Ising model on the hexagonal diamond lattice, with J₁, J₁′, J₂, J₃ and J₄

The infinite hexagonal diamond lattice has sites (1,0,−1), (0,0,0), (0,0,3), (1,0,4), repeated with periods (1,1,0), (−1,2,0) and (0,0,8), with metric R² = 8x² + 8xy + 8y² + z². Each site has a spin σ = ±1, and H = Σ J σᵢσⱼ, counting each pair once, with couplings labelled by symmetry class.

class | R² | example | pairs per site
1 | 9 | (1,0,−1) to (0,0,0), Δz = ±1 | 3/2
1′ | 9 | (0,0,0) to (0,0,3), Δz = ±3 | 1/2
2 | 24 | (0,0,0) to (1,1,0), Δz = 0 | 3
3 | 25 | (0,0,−5) to (0,0,0) | 1/2
4 | 33 | (0,0,0) to (1,1,3), Δz = ±3 | 3

Bound the ground-state energy per site, E₀, for (J₁, J₁′, J₂, J₃, J₄) = (−10, −4, 4, −6, 5), (3, 1, 2, 2, −1), (−10, −8, 3, 1, −2) and (5, 2, 5, 2, 3).

With spatial averages C = ⟨σᵢσⱼ⟩, the energy per site is E = (3/2)J₁C₁ + (1/2)J₁′C₁′ + 3J₂C₂ + (1/2)J₃C₃ + 3J₄C₄. An inequality that holds in every state of a small cluster can be averaged over all the cluster's symmetry images. That makes it a linear constraint on these moments in any configuration, periodic or not. Below, a, b, c, … are the values on a cluster's sites, in order, and brackets give the classes of their pairs. Each step adds a constraint that the last optimum violates, and minimizes E again. The steps were picked from a wider search, with the final certificate known.

For (−10, −4, 4, −6, 5), E = −15C₁ − 2C₁′ + 12C₂ − 3C₃ + 15C₄. Term by term, E ≥ −47 at the moments (C₁, C₁′, C₂, C₃, C₄) = (1, 1, −1, 1, −1).
On the triangle a (1,0,−1), b (0,0,0), c (1,1,0) [ab, ac in class 1; bc in 2], ⟨(b+c−a)²⟩ = 3 − 4C₁ + 2C₂ ≥ 1, as the sum is odd, so L₁ = 1 − 2C₁ + C₂ ≥ 0. It was −2 at the last optimum; now linear programming gives E ≥ −32 at (0, 1, −1, 1, −1).
On the triangle a (0,0,0), b (−1,2,0), c (1,1,3) [ab in 2; ac, bc in 4], (a+b+c)² ≥ 1 gives L₂ = 1 + C₂ + 2C₄ ≥ 0. It was −2; now E ≥ −23 at (1, 1, 1, 1, −1).
On (0,0,0), (1,1,0), (0,0,3) [ac in 1′; ab in 2; bc in 4], (b+c−a)² ≥ 1 gives L₃ = 1 − C₁′ − C₂ + C₄ ≥ 0. It was −2; now E ≥ −19 at (1, −1, 1, 1, −1).
The certificate is E + 19 = (15/2)L₁ + (13/2)L₂ + 2L₃ + 3(1 − C₃), in which no term is negative. From above, a search of periodic cells suggests σ = −1 only where x − y ≡ 0, 1 mod 6 (8-site cell). Per cell 4 of 12, 0 of 4, 16 of 24, 0 of 4 and 16 of 24 pairs are antiparallel, and the moments are (1/3, 1, −1/3, 1, −1/3), so E₀ = −19.
Relative to the ordering energy (a uniformly random configuration’s energy minus this one’s), 19, the gap went 147%, 68%, 21%, 0, and dropping one constraint reopens it to 68% (L₁), 68% (L₂) or 21% (L₃). The simpler choice of σ = −1 only where 2x − 2y + 3z ≡ 2, 3 mod 6 (4-site cell) has moments (1, −1, 1, −1, −1), so the certificate's nonzero term is 1 − C₃ = 2, and it lies 3·2 = 6 above the lower bound.

For (3, 1, 2, 2, −1), E = (9/2)C₁ + (1/2)C₁′ + 6C₂ + C₃ − 3C₄. With L₁ to L₃, E ≥ −15 at (−1, −1, −1, −1, 1).
On the sites of L₁, (a+b+c)² ≥ 1 gives L₄ = 1 + 2C₁ + C₂ ≥ 0. It was −2; now E ≥ −21/2 at (0, −1, −1, −1, 1).
On the sites of L₂, (a+b−c)² ≥ 1 gives L₅ = 1 + C₂ − 2C₄ ≥ 0. It was −2; now E ≥ −15/2 at (0, −1, −1, −1, 0).
On (2,−1,0), (0,0,0), (1,1,0) [all pairs in class 2], (a+b+c)² ≥ 1 gives L₆ = 1 + 3C₂ ≥ 0. It was −2; now E ≥ −6 at (−1/3, −1, −1/3, −1, 1/3).
The certificate is E + 6 = (9/4)L₄ + (3/2)L₅ + (3/4)L₆ + (1/2)(1 + C₁′) + (1 + C₃). Take σ = −1 only where x − y + 3z ≡ 0, 1 mod 6 (8-site cell). Per cell 8 of 12, 4 of 4, 16 of 24, 4 of 4 and 8 of 24 pairs are antiparallel, which matches the optimum, so E₀ = −6.
Relative to the ordering energy, 6, the gap went 150%, 75%, 25%, 0, and dropping one constraint reopens it to 50% (L₄), 33% (L₅) or 25% (L₆). For general couplings the multipliers are 3J₁/4 on L₄, −3J₄/2 on L₅, (4J₂ + 2J₄ − J₁)/4 on L₆, J₁′/2 on (1 + C₁′) and J₃/2 on (1 + C₃). Varying J₂ alone, the proof holds for J₂ ≥ 5/4.

For (−10, −8, 3, 1, −2), E = −15C₁ − 4C₁′ + 9C₂ + (1/2)C₃ − 6C₄. With L₁ to L₆, E ≥ −33/2 at (1, 1, 1, −1, 1).
On the tetrahedron a (1,0,4), b (1,1,3), c (0,0,0), d (1,0,−1) [ab, cd in 1; da in 3; bc in 4], one of a = b, b = c, c = d, d ≠ a must fail. Their failure rates obey 2(1 − C₁)/2 + (1 − C₄)/2 + (1 + C₃)/2 ≥ 1, or L₇ = 2 − 2C₁ + C₃ − C₄ ≥ 0. It was −2; now E ≥ −31/2 at (1, 1, 1, 1, 1).
The certificate is E + 31/2 = 7L₁ + 2L₅ + (1/2)L₇ + 4(1 − C₁′) + (3/2)(1 − C₄). Take σ = +1 everywhere. Per cell 0 of 6, 0 of 2, 0 of 12, 0 of 2 and 0 of 12 pairs are antiparallel, which matches the optimum, so E₀ = −31/2.
Relative to the ordering energy, 31/2, the gap went 6.5%, 0, and dropping one constraint reopens it to 54% (L₁), 17% (L₅) or 6.5% (L₇). As C₃ = 1 − L₁ + L₅ + L₇ − 3(1 − C₄), and C₃ ≤ 1 always, any configuration within ε of E₀ has 1 − 2ε ≤ C₃ ≤ 1.

For (5, 2, 5, 2, 3), E = (15/2)C₁ + C₁′ + 15C₂ + C₃ + 9C₄. With L₁ to L₇, E ≥ −25/2 at (−1/3, −1, −1/3, −1, −1/3).
On the sites of L₃, (a+b+c)² ≥ 1 gives L₈ = 1 + C₁′ + C₂ + C₄ ≥ 0. It was −2/3; now E ≥ −71/6 at (−1/3, −1/3, −1/3, −1, −1/3).
On a (2,−1,0), b (0,0,0), c (1,1,0), d (0,0,3), e (1,1,3) [bd, ce in 1′; ab, ac, bc, de in 2; ad, ae, be, cd in 4], ⟨(a+b+c+d+e)²⟩ = 5 + 4C₁′ + 8C₂ + 8C₄ ≥ 1, so L₉ = 1 + C₁′ + 2C₂ + 2C₄ ≥ 0. It was −2/3; now E ≥ −67/6 at (−1/3, 1/3, −1/3, −1, −1/3).
On the centred tetrahedron a (1,0,−4), b (1,0,−1), c (2,−1,0), d (0,0,0), e (1,1,0) [bc, bd, be in 1; ab in 1′; cd, ce, de in 2; ac, ad, ae in a further class 2′, with R² = 24], ⟨(b+c+d+e−a)²⟩ = 5 + 6C₁ − 2C₁′ + 6C₂ − 6C₂′ ≥ 1, so 2 + 3C₁ − C₁′ + 3C₂ − 3C₂′ ≥ 0. On a (1,0,−1), b (2,−1,0), c (0,0,0), d (1,1,0), e (0,0,3), f (1,1,3), g (1,0,4) [ab, ac, ad, eg, fg in 1; ce, df in 1′; bc, bd, cd, ef in 2; ae, af, bg, cg, dg in 2′; ag in 3; be, bf, cf, de in 4], ⟨(a+b+c+d+e+f+g)²⟩ = 7 + 10C₁ + 4C₁′ + 8C₂ + 2C₃ + 8C₄ + 10C₂′ ≥ 1, so 3 + 5C₁ + 2C₁′ + 4C₂ + C₃ + 4C₄ + 5C₂′ ≥ 0. Adding these two with weights 5 and 3 cancels C₂′ and leaves L₁₀ = 19 + 30C₁ + C₁′ + 27C₂ + 3C₃ + 12C₄ ≥ 0. It was −20/3; now E ≥ −19/2 at (−1/9, 1/3, −1/3, −1, −1/3).
The certificate is E + 19/2 = (9/4)L₂ + (3/2)L₆ + (3/4)L₉ + (1/4)L₁₀ + (1/4)(1 + C₃). Take σ = −1 only where 2y − z ≡ 0, 1, 4 mod 6 (12-site cell). Per cell 10 of 18, 2 of 6, 24 of 36, 6 of 6 and 24 of 36 pairs are antiparallel, which matches the optimum, so E₀ = −19/2.
Relative to the ordering energy, 19/2, the gap went 32%, 25%, 18%, 0, and dropping one constraint reopens it to 11% (L₂), 21% (L₆), 5.3% (L₉) or 18% (L₁₀). For general couplings the multipliers are (6J₄ − J₁ − 2J₁′)/4 on L₂, (6J₂ − 2J₁ − J₁′ − 3J₄)/6 on L₆, (10J₁′ − J₁)/20 on L₉, J₁/20 on L₁₀ and (10J₃ − 3J₁)/20 on (1 + C₃). Varying J₂ alone, the proof holds for J₂ ≥ 7/2. Below 7/2 the structure is beaten by σ = −1 only where z ≡ 0 mod 2 (4-site cell), with moments (−1, −1, 1, −1, −1).

The searches whose results were kept took 0.5 s.